The order of the low levels of BeLiH⁶⁺ (isosceles triangle with apex angle 90°, R = 1 bohr)

Two electrons move in the continuum around fixed nuclei: Li and H are each a distance R from Be, at an angle of 90°, where R = 1. In atomic units Ĥ = h₁ + h₂ + 1/r₁₂, with h = −∇²/2 − 3/r_Li − 4/r_Be − 1/r_H. Energies omit the nuclear repulsion, 4/1 + 12/1 + 3/1.4142 ≈ 18.121. The point group is Cs, with Li at (0.64, 0, 0), Be at (−0.34, −0.20, 0) and H at (−0.54, 0.78, 0). Levels are numbered 1¹A′, 2¹A′, … in each sector. How much of their order can be proved?

Bounds are rounded outwards (lower ones down, upper ones up). Gaps come from the printed numbers.

The states of h below −1.58 are counted by the eigenvalues above 1 of its Birman–Schwinger kernel. Expanding that in 1950 Sturmians, with a bound on the rest, shows that eigenvalue number 30 is at most 0.969, so there are only 29: 19×a′ + 10×a″. Gaussian orbitals |i⟩ approximate those, and 6×a′ + 2×a″ more allow for correlation. Bounds on their residuals prove h ≥ Σ eᵢ|i⟩⟨i| − 1.58(1 − P), where P projects on all 37. These are the main ones used below, with their radius about the centre of charge, their mean inverse distance from each kind of centre (which shows where they sit) and their e:

orbital | √⟨r²⟩ | ⟨1/r_Li⟩ | ⟨1/r_Be⟩ | ⟨1/r_H⟩ | e
1a′ | 0.555 | 1.17 | 3.81 | 1.00 | −12.162
2a′ | 0.779 | 3.02 | 1.39 | 0.75 | −8.801
3a′ | 1.01 | 0.93 | 1.23 | 1.55 | −5.810
1a″ | 1.03 | 1.00 | 1.20 | 0.82 | −5.333
4a′ | 1.4 | 0.75 | 1.16 | 0.78 | −4.587
5a′ | 1.2 | 1.19 | 1.16 | 0.79 | −4.096

Without repulsion a configuration has its bare energy, the sum of its e. A state with an electron outside P is only known to lie above −12.162 − 1.58 = −13.742, a ceiling on every bound from these orbitals. Bazley's projection restores part of the repulsion: by Cauchy–Schwarz, 1/r₁₂ is at least the operator that is (Q r₁₂ Q)⁻¹ on a set Q of configurations and 0 elsewhere, so that replacement lowers every level. Here Q holds all 1369 products, and the true Ĥ in the same space gives upper bounds (28 s). Each gap is relative to the level's distance below the one-electron ion at −12.150.

level | leading configuration (uncertified) | its bare energy | lower | upper | gap
1¹A′ | (1a′)² 95% | −12.162 − 12.162 = −24.324 | −22.323 | −22.130 | 1.9%
1³A′ | 1a′ 2a′ over 99% | −12.162 − 8.801 = −20.963 | −19.961 | −19.928 | 0.42%
2¹A′ | 1a′ 2a′ 95% | −12.162 − 8.801 = −20.963 | −19.597 | −19.467 | 1.8%
2³A′ | 1a′ 3a′ 98% | −12.162 − 5.810 = −17.972 | −16.978 | −16.941 | 0.77%
3¹A′ | 1a′ 3a′ 97% | −12.162 − 5.810 = −17.972 | −16.842 | −16.765 | 1.7%
1³A″ | 1a′ 1a″ 98% | −12.162 − 5.333 = −17.495 | −16.501 | −16.465 | 0.83%
1¹A″ | 1a′ 1a″ 96% | −12.162 − 5.333 = −17.495 | −16.385 | −16.314 | 1.7%
4¹A′ | (2a′)² 87% | −8.801 − 8.801 = −17.602 | −15.991 | −15.835 | 4.2%
3³A′ | 1a′ 4a′ 97% | −12.162 − 4.587 = −16.749 | −15.890 | −15.857 | 0.89%
5¹A′ | 1a′ 4a′ 88% | −12.162 − 4.587 = −16.749 | −15.786 | −15.705 | 2.3%
4³A′ | 1a′ 5a′ 96% | −12.162 − 4.096 = −16.258 | −15.352 | −15.292 | 1.9%

The same calculation puts every other level at −15.262 or above, so exactly 6·1 + 5·3 = 21 states lie lower, counting each level's spin and spatial degeneracy. The proved order is 1¹A′ < 1³A′ < 2¹A′ < 2³A′ < 3¹A′ < 1³A″ < 1¹A″ < {4¹A′, 3³A′} < 5¹A′ < 4³A′, with overlapping enclosures in braces. Repulsion puts 1¹A″ below 4¹A′, although 1a′ 1a″ starts 0.107 above (2a′)².

Separate Temple–Lehmann bounds with correlated Gaussians narrow 1¹A′ to [−22.141366, −22.141236], 1³A′ to [−19.929682, −19.929557], 2¹A′ to [−19.47677, −19.47615] and 1³A″ to [−16.46996, −16.46862].

Where one configuration makes up at least half of both a triplet and a singlet of the same symmetry, the best of these enclosures test Hund's rule. The means are those of the pure configuration in each spin:

configuration | levels | ⟨r₁₂⟩ | ⟨1/r₁₂⟩ | singlet − triplet | lower level
1a′ 2a′ | 1³A′, 2¹A′ | 1.09, 0.923 | 1.03, 1.48 | [0.452787, 0.453532] | triplet
1a′ 3a′ | 2³A′, 3¹A′ | 1.11, 1.02 | 1.05, 1.27 | [0.099, 0.213] | triplet
1a′ 1a″ | 1³A″, 1¹A″ | 1.11, 1.02 | 1.06, 1.26 | [0.08362, 0.15596] | triplet
1a′ 4a′ | 3³A′, 5¹A′ | 1.29, 1.25 | 0.916, 1.11 | [0.071, 0.185] | triplet